Barta's bound for the Heisenberg model on a 9-site fragment of the simple cubic lattice

For 9 spins 1/2, H = Σ Sᵢ·Sⱼ over 10 bonds: 1–2, 2–3, 2–5, 4–5, 4–7, 5–6, 5–8, 6–9, 7–8, 8–9. Bound the lowest energy E with total Sᶻ = 1/2, and the step from E to the lowest energy with Sᶻ = 3/2.

Bounds are rounded outwards (lower ones down, upper ones up) unless marked “about”. Errors and the step's range come from the printed bounds.

Rotating the sublattice {2,4,6,8} by π about z (Marshall) makes every exchange element −1/2, so E ≥ min Hψ/ψ for any ψ > 0 on the 126 configurations with 4 spins down. By Lieb–Mattis the ground state has spin (5 − 4)/2 = 1/2, so E is its energy. If a counts antiparallel bonds, ψ = 1 has Hψ/ψ = 2.5 − a. As a is at most 10 and averages 10×2×4×5/(9×8) = 50/9, −7.5 ≤ E ≤ −3.055.

Take ψ = tᵃ with t = 1.32. Exchanging an antiparallel bond's spins adds −½t^(the change in a) to the diagonal energy. The worst configuration at each a:
a | configurations | down spins of the worst | Hψ/ψ
10 | 1 | {2,4,6,8} | −2.5 − ½(4t⁻² + 2t⁻³ + 2t⁻⁴ + 2t⁻⁵) ≥ −4.662
9 | 3 | {2,5,7,9} | −2 − ½(2 + 4t⁻² + 3t⁻³) ≥ −4.801
8 | 6 | {2,6,7,8} | −1.5 − ½(t² + 2t⁻¹ + 4t⁻² + t⁻³) ≥ −4.495
7 | 17 | {2,5,6,7} | −1 − ½(t² + t + 3 + t⁻¹ + t⁻²) ≥ −4.697
6 | 39 | {2,4,5,8} | −0.5 − ½(t⁴ + t + 3 + t⁻¹) ≥ −4.557
5 | 31 | {2,4,5,6} | −½(t⁵ + 2t² + 2) ≥ −4.747
4 | 20 | {1,7,8,9} | 0.5 − ½(t⁵ + 3t²) ≥ −4.118
3 | 9 | {4,5,7,8} | 1 − ½(2t³ + t²) ≥ −2.172
So E ≥ −4.801. Raising t worsens the row a = 5, and lowering it a = 9. Numerically, those values of a hold 6.9% and 18% of the true state's weight.

For comparison, H is the sum of the stars of 2 and 3 bonds around {2,4,6,8}, with the minima −(2 + 2)/4 and −(3 + 2)/4, so E ≥ −2×1 − 2×1.25 = −4.5.

The eigenvector certifies −4.21448 ≤ E ≤ −4.21447. Barta's and Rayleigh's bounds, each optimized, with parameters counted after symmetry and errors relative to that upper end:
  tᵃ (1 parameter): −4.788 (14%) and −3.934 (6.7%)
  a factor per bond and site (11 parameters): −4.354 (3.3%) and −4.132 (2.0%)
  + pairs at distance 2 (18 parameters): −4.280 (1.6%) and −4.2133 (0.028%)
  + all pairs (18 parameters): −4.280 (1.6%) and −4.2133 (0.028%)
Rayleigh's best t is about 1.488, and at its unrounded value Barta's bound is about −6.9.

With 3 spins down, such functions give [−3.55, −3.4544]. So by them alone the step lies between −3.55 + 4.2133 = 0.6633 and −3.4544 + 4.28 = 0.8256. That sector's eigenvector certifies [−3.45787, −3.45786], and the two eigenvectors narrow the difference to [0.7566, 0.75662].